The magnetization curve of a spin-(½, ½, 2) Heisenberg strip with three sites, two triangles and three pentagons per cell

Each cell n ∈ ℤ has spins aₙ, bₙ and cₙ of lengths ½, ½ and 2 (ħ = 1), and

H = H₀ − h Sᶻ_total, with H₀ = Σₙ [aₙ·bₙ + aₙ·aₙ₊₁ + bₙ·bₙ₊₁ + aₙ·bₙ₊₁ + bₙ·cₙ + cₙ·aₙ₊₂].

Bound M, the ground state's Sᶻ per cell, for h ≥ 0.

Bounds on energies, M and h are rounded outwards (lower ones down, upper ones up). Widths come from the printed bounds.

Let e(h) be the ground-state energy per cell. At h = 3.5, the translates of

K = 0.5 a₂·b₂ + 0.5 a₃·b₃ + a₂·a₃ + b₂·b₃ + a₂·b₃ + b₂·c₂ + c₁·a₃ − 0.5 aᶻ₂ − 3 aᶻ₃ − 3 bᶻ₂ − 0.5 bᶻ₃ − 1.75 cᶻ₁ − 1.75 cᶻ₂

add up to H. The lowest sectors of K begin at −8.590 for total Sᶻ = 3 (32 states), −9.072 for 4 (17), −8.804 for 5 (6) and −7.5 for 6 (1). So e(3.5) ≥ −9.072.

Below, L ≤ e comes in the same way from clusters of up to eight spins, with the best added operator that cancels between translates. These are separate certificates, which are not printed, and L(3.5) = −8.629 improves on the bound from K. A matrix-product state with ⟨H₀⟩ ≤ ε and magnetization m (both rounded safely) gives e ≤ U = ε − hm, rounded up. Reversing all spins shows that M ≥ 0 for h > 0. A ground state at h is a trial state at h′, so (h′ − h)M ≤ U(h) − L(h′), and the best h′ on each side gives the last column. A cluster certificate proves M = 3 for h > 5.450.

h | ε | m | U | L | proved M
0 | −3.3279 | 0 | −3.3279 | −3.464 | within ±0.81
0.5 | −3.1258 | 0.9038 | −3.5777 | −3.731 | 0.22 to 1.36
1 | −2.9607 | 1.1233 | −4.084 | −4.26 | 0.70 to 1.65
1.5 | −2.554 | 1.4525 | −4.7327 | −4.934 | 1.00 to 1.90
2 | −2.1388 | 1.6908 | −5.5204 | −5.732 | 1.26 to 2.07
2.5 | −1.7062 | 1.884 | −6.4162 | −6.623 | 1.48 to 2.22
3 | −1.287 | 2.0368 | −7.3974 | −7.584 | 1.66 to 2.34
3.5 | −0.826 | 2.1786 | −8.4511 | −8.629 | 1.82 to 2.46
4 | −0.2532 | 2.3312 | −9.578 | −9.749 | 1.99 to 2.58
4.5 | 0.4719 | 2.5016 | −10.7853 | −10.905 | 2.15 to 2.72
5 | 1.3828 | 2.693 | −12.0822 | −12.155 | 2.35 to 2.84
5.5 | 3 | 3 | −13.5 | −13.5 | 3

The trial magnetization rises at every step of this grid until it saturates.

At h = 2.5, the rows 1.5 and 3.5 give (−4.934 + 6.4162)/1 ≤ M ≤ (−6.4162 + 8.629)/1. That interval depends on the cluster (a run of sites in the order a₁, b₁, c₁, a₂, …) as follows. The row c₁…b₃ beats the −9.072 of K on the same cluster, because K has only simple weights and no other added operator.

best of up to three clusters of each length, by the sum of both L | L(1.5) | L(3.5) | M(2.5) | width, as a part of saturation | time
c₁…b₃ | −5.546 | −8.963 | 0.87 to 2.55 | 56% | 0.7 s
a₁…a₃ | −5.037 | −8.813 | 1.37 to 2.40 | 34% | 3 s
first table (up to 8 spins) | −4.934 | −8.629 | 1.48 to 2.22 | 25% | 12 s

The rounded table can't prove an exactly flat plateau, but it limits how wide one can be. A state of magnetization M has ⟨H₀⟩ ≥ L + hM for every row of the first table. To be a ground state it must lie at or below every trial energy, which is possible only between the fields listed here for chosen values of M.

M | ⟨H₀⟩ ≥ | lowest h | highest h
0 | −3.464 | 0 | (−3.1258 + 3.464)/0.9038 ≤ 0.38
1 | −3.231 | (−3.231 + 3.3279)/1 ≥ 0.09 | (−2.554 + 3.231)/(1.4525 − 1) ≤ 1.50
2 | −1.584 | (−1.584 + 2.1388)/(2 − 1.6908) ≥ 1.79 | (−0.2532 + 1.584)/(2.3312 − 2) ≤ 4.02